Bazley's projection for a perturbed oscillator in three dimensions

(a) A particle in three dimensions has H = −∇² + V with V = V₀ + P, V₀ = r² and P = 1/(2(r² + 2)) (ħ²/2m = 1). E₀ is its lowest energy with angular momentum ℓ = 2. Bound E₀ from below using only matrix elements of 1/P.
(b) As in (a), with V₀ = 4r².

Bounds are rounded outwards (lower ones down, upper ones up). Gaps and percentages come from the rounded numbers as printed.

(a) Writing ψ = r²Yf(r), with Y a spherical harmonic, makes f a radial function in 7 dimensions, with ∇²f = f″ + 6f′/r and weight r⁶.

With V₀ alone the levels are eₙ = 4n + 7, so E₀ ≥ 7. As P > 0, Cauchy–Schwarz gives P ≥ Σ|φᵢ⟩(M⁻¹)ᵢⱼ⟨φⱼ| over the first few eigenfunctions, with Mᵢⱼ = (φᵢ, φⱼ/P). This leaves all other levels unmoved. Here 1/P = 2r² + 4. In units of ‖φ₀‖², integrals are averages over e^(−r²), with ⟨rⁿ⁺²⟩/⟨rⁿ⟩ = (n + 7)/2.

Start with φ₀ = e^(−r²/2):
  M₀₀ = ⟨4 + 2r²⟩ = 4 + 7 = 11
The lowest level moves to 7 + 1/11 = 78/11, which is under e₁ = 11 and so bounds E₀.

Add φ₁ = (1 − 2r²/7)e^(−r²/2), of energy 11 and squared norm 2/7:
  M₀₁ = ⟨4 + 6r²/7 − 4r⁴/7⟩ = 4 + 3 − 9 = −2
  M₁₁ = ⟨4 − 2r²/7 − 40r⁴/49 + 8r⁶/49⟩ = 4 − 1 − 90/7 + 99/7 = 30/7
On this span the operator is diag(e) + M⁻¹diag(‖φ‖²) = [[1072/151, 2/151], [7/151, 1672/151]]. Its characteristic equation 151E² − 2744E + 11870 = 0 has no root below 7.0991, which is under e₂ = 15 and so bounds E₀.

Add φ₂ = (1 − 4r²/7 + 4r⁴/63)e^(−r²/2), of energy 15 and squared norm 8/63:
  M₀₂ = ⟨4 − 2r²/7 − 8r⁴/9 + 8r⁶/63⟩ = 4 − 1 − 14 + 11 = 0
  M₁₂ = ⟨4 − 10r²/7 − 356r⁴/441 + 8r⁶/21 − 16r⁸/441⟩ = 4 − 5 − 89/7 + 33 − 143/7 = −8/7
  M₂₂ = ⟨4 − 18r²/7 − 208r⁴/441 + 272r⁶/441 − 512r⁸/3969 + 32r¹⁰/3969⟩ = 4 − 9 − 52/7 + 374/7 − 4576/63 + 715/21 = 152/63
On this span the operator is diag(e) + M⁻¹diag(‖φ‖²) = [[17560/2473, 38/2473, 8/2473], [133/2473, 27412/2473, 44/2473], [63/2473, 99/2473, 37246/2473]]. Its characteristic equation 2473E³ − 82218E² + 871966E − 2931500 = 0 has no root below 7.10047, which is under e₃ = 19 and so bounds E₀.

Upper bound. Take f = (2 + r²)φ with φ = e^(−2r²/3), where the prefactor cancels the denominator of P. Averaging over the normalized φ², ⟨rⁿ⁺²⟩/⟨rⁿ⟩ = 3(n + 7)/8, so ⟨r²⟩ = 21/8, ⟨r⁴⟩ = 567/64 and ⟨r⁶⟩ = 18711/512. Then
  norm = ⟨r⁴ + 4r² + 4⟩ = 567/64 + 21/2 + 4 = 1495/64
  kinetic = ⟨16r⁶/9 + 16r⁴/9 + 4r²/9⟩ = 2079/32 + 63/4 + 7/6 = 7861/96
  potential = ⟨r⁶ + 4r⁴ + 9r²/2 + 1⟩ = 18711/512 + 567/16 + 189/16 + 1 = 43415/512
and E₀ ≤ (7861/96 + 43415/512)/(1495/64) < 7.13548.

So 7.10047 ≤ E₀ ≤ 7.13548, a gap of 35% of the shift that P causes (0.101). Numerically (uncertified) E₀ ≈ 7.100836. On the same scale the lower bounds 7.00000, 7.09090, 7.09910 and 7.10047 miss it by 100%, 9.8%, 1.7% and 0.36%, and the upper by 34%.

(b) With V₀ alone the levels are eₙ = 2(4n + 7), so E₀ ≥ 14. Here 1/P = 2r² + 4. In units of ‖φ₀‖², integrals are averages over e^(−2r²), with ⟨rⁿ⁺²⟩/⟨rⁿ⟩ = (n + 7)/4.

Start with φ₀ = e^(−r²):
  M₀₀ = ⟨4 + 2r²⟩ = 4 + 7/2 = 15/2
The lowest level moves to 14 + 2/15 = 212/15, which is under e₁ = 22 and so bounds E₀.

Add φ₁ = (1 − 4r²/7)e^(−r²), of energy 22 and squared norm 2/7:
  M₀₁ = ⟨4 − 2r²/7 − 8r⁴/7⟩ = 4 − 1/2 − 9/2 = −1
  M₁₁ = ⟨4 − 18r²/7 − 48r⁴/49 + 32r⁶/49⟩ = 4 − 9/2 − 27/7 + 99/14 = 19/7
On this span the operator is diag(e) + M⁻¹diag(‖φ‖²) = [[3832/271, 4/271], [14/271, 5992/271]]. Its characteristic equation 271E² − 9824E + 84728 = 0 has no root below 14.14012, which is under e₂ = 30 and so bounds E₀.

Upper bound. Take f = (2 + r²)φ with φ = e^(−5r²/4), where the prefactor cancels the denominator of P. Averaging over the normalized φ², ⟨rⁿ⁺²⟩/⟨rⁿ⟩ = (n + 7)/5, so ⟨r²⟩ = 7/5, ⟨r⁴⟩ = 63/25 and ⟨r⁶⟩ = 693/125. Then
  norm = ⟨r⁴ + 4r² + 4⟩ = 63/25 + 28/5 + 4 = 303/25
  kinetic = ⟨25r⁶/4 + 15r⁴ + 9r²⟩ = 693/20 + 189/5 + 63/5 = 1701/20
  potential = ⟨4r⁶ + 16r⁴ + 33r²/2 + 1⟩ = 2772/125 + 1008/25 + 231/10 + 1 = 21649/250
and E₀ ≤ (1701/20 + 21649/250)/(303/25) = 85823/6060 < 14.16222.

So 14.14012 ≤ E₀ ≤ 14.16222, a gap of 16% of the shift that P causes (0.141). Numerically (uncertified) E₀ ≈ 14.140855. On the same scale the lower bounds 14.00000, 14.13333 and 14.14012 miss it by 100%, 5.3% and 0.52%, and the upper by 15%.